How much do the electrons of the thallium atom repel?

The thallium atom has 81 electrons and a fixed nucleus, with H = Σᵢ(−½∇ᵢ² − 81/rᵢ) + W (continuum, nonrelativistic, atomic units), where W sums 1/rᵢⱼ over 3240 pairs. Bound ⟨W⟩ and ⟨Σ1/rᵢ⟩ in an exact ground state, of energy E.

Bounds are rounded outwards (lower ones down, upper ones up). The gap and percentages come from the printed numbers.

The Hartree–Fock determinant [Xe] 4f¹⁴ 5d¹⁰ 6s² 6p ²P° gives E ≤ −18961. So for any number t, a lower bound L on H + tW gives, in the ground state, t⟨W⟩ ≥ L − E ≥ L + 18961. Smearing the 81 electrons to Gaussians of width s lowers their repulsion, and their difference from a screening charge (charges q shaped like exp(−r²/a²)) has a positive Coulomb energy. Dropping that square gives Onsager's inequality W ≥ Σᵢu(rᵢ) − D, with u(r) = maxₛ[Σq erf(r/√(a² + s²))/r − 1/(√(2π)s)] and D = ΣΣqq′/√(π(a² + a′²)). That leaves independent electrons, whose lowest levels we add up. At t = 0, (q, a) = (3.9, 0.027), (15.5, 0.1), (35.7, 0.32), (24.6, 0.99) gives D ≤ 7520.26 (the unrounded sum of self-energies near 225, 958, 1589, 244 and cross terms near 659, 489, 109, 1862, 432, 952). At a few radii, with one term for each Gaussian and the smeared electron's self-energy last, adding the terms as rounded:

r | best s | u(r) | screened charge 81 − ru
0.01 | 0.014 | 140 + 173 + 126 + 28 − 28 = 439 | 76.6
0.03 | 0.018 | 105 + 167 + 125 + 28 − 22 = 403 | 68.9
0.1 | 0.038 | 38.9 + 126.1 + 121.1 + 27.9 − 10.5 = 303.5 | 50.7
0.3 | 0.089 | 13.0 + 51.6 + 95.0 + 27.1 − 4.5 = 182.2 | 26.3
1 | 0.31 | 3.90 + 15.50 + 35.65 + 20.35 − 1.29 = 74.11 | 6.9
3 | 1.2 | 1.30 + 5.16 + 11.89 + 8.15 − 0.33 = 26.17 | 2.5
10 | 4.3 | 0.390 + 1.548 + 3.566 + 2.457 − 0.093 = 7.868 | 2.3

Lower bounds on the filled levels of −½∇² − 81/r + u are 1s² −2857.31, 2s² −484.58, 2p⁶ −468.08, 3s² −116.60, 3p⁶ −108.39, 3d¹⁰ −92.67, 4s² −26.33, 4p⁶ −22.67, 4d¹⁰ −15.80, 4f¹⁴ −6.45, 5s² −4.63, 5p⁶ −3.36, 5d¹⁰ −1.29, 6s² −0.75, 6p −0.53, so E ≥ −11783.83 − 7520.26 ≥ −19305. That gap, 344 or 1.8% of the upper bound's size, gets divided by t, so t can't be small, while a large t distorts the atom.

The ground state's kinetic energy is |E| (virial theorem), so rescaling it gives the sharper 2|E| − t⟨W⟩ ≤ 2√(|E||L|). As |E| − √(|E||L|) grows with |E| here, 18961 may stand for |E|. The table shows both versions.

t | L | ⟨W⟩, plain | ⟨W⟩, rescaled
−1 | −29000 | ≤ 10039 | ≤ 8977
−0.7 | −25590 | ≤ 9470 | ≤ 8762
−0.5 | −23544 | ≤ 9166 | ≤ 8671
−0.3 | −21690 | ≤ 9097 | ≤ 8791
−0.2 | −20839 | ≤ 9390 | ≤ 9169
−0.15 | −20433 | ≤ 9814 | ≤ 9630
−0.07 | −19815 | ≤ 12200 | ≤ 12066
0.07 | −18829 | ≥ 1885 | ≥ 1889
0.15 | −18334 | ≥ 4180 | ≥ 4215
0.2 | −18049 | ≥ 4560 | ≥ 4616
0.3 | −17530 | ≥ 4770 | ≥ 4863
0.5 | −16660 | ≥ 4602 | ≥ 4750
0.7 | −15942 | ≥ 4312 | ≥ 4499

At t = −0.5, with u and D multiplied by 0.5, (q, a) = (2.5, 0.021), (11, 0.071), (32.3, 0.2), (34.9, 0.47) gives 0.5D ≤ 5142.83 (the unrounded sum of self-energies near 59.4, 340, 1041, 517 and cross terms near 210, 227, 105, 945, 456, 1245) and, per electron, the lower bounds 1s² −3031.81, 2s² −619.45, 2p⁶ −610.16, 3s² −213.96, 3p⁶ −208.77, 3d¹⁰ −198.81, 4s² −95.78, 4p⁶ −92.96, 4d¹⁰ −87.55, 4f¹⁴ −80.00, 5s² −52.41, 5p⁶ −50.91, 5d¹⁰ −48.10, 5f³ −44.31, so H + tW ≥ −18401.15 − 5142.83 ≥ −23544. Hence ⟨W⟩ ≤ 2(18961 − √(18961 × 23544))/(−0.5) ≤ 8671.

At t = 0.3, with u and D multiplied by 1.3, (q, a) = (4.3, 0.029), (16.6, 0.11), (27.4, 0.37), (14.9, 1.1) gives 1.3D ≤ 6831.10 (the unrounded sum of self-energies near 331, 1299, 1052, 105 and cross terms near 920, 466, 85.4, 1728, 328, 516) and, per electron, the lower bounds 1s² −2797.81, 2s² −446.54, 2p⁶ −426.17, 3s² −98.29, 3p⁶ −88.87, 3d¹⁰ −70.86, 4s² −18.51, 4p⁶ −14.79, 4d¹⁰ −8.07, 5s² −1.71, 5p⁶ −0.73, 17 at the edge of the continuum −0.01, 6s² −0.01, 6p⁶ −0.01, 7s² −0.01, so H + tW ≥ −10698.65 − 6831.10 ≥ −17530. Hence ⟨W⟩ ≥ 2(18961 − √(18961 × 17530))/0.3 ≥ 4863.

So 4863 ≤ ⟨W⟩ ≤ 8671, around the determinant's 7227. The width is 53% of that value and 11 times the energy gap, and rescaling removed 12% of the plain interval. The virial theorem also gives 81⟨Σ1/rᵢ⟩ = ⟨W⟩ + 2|E|, so ⟨Σ1/rᵢ⟩ is between (4863 + 37922)/81 ≥ 528 and (8671 + 38610)/81 ≤ 584. The determinant has 2 × 80.5 + 2 × 19.0 + 6 × 19.0 + 2 × 7.4 + 6 × 7.3 + 10 × 7.3 + 2 × 3.2 + 6 × 3.1 + 10 × 3.0 + 14 × 2.7 + 2 × 1.4 + 6 × 1.2 + 10 × 1.0 + 2 × 0.4 + 1 × 0.3 ≈ 559, subshell by subshell. The ratio of repulsion to nuclear attraction, ⟨W⟩/(⟨W⟩ + 2|E|), lies between 0.111 and 0.187, where Thomas–Fermi theory has 1/7.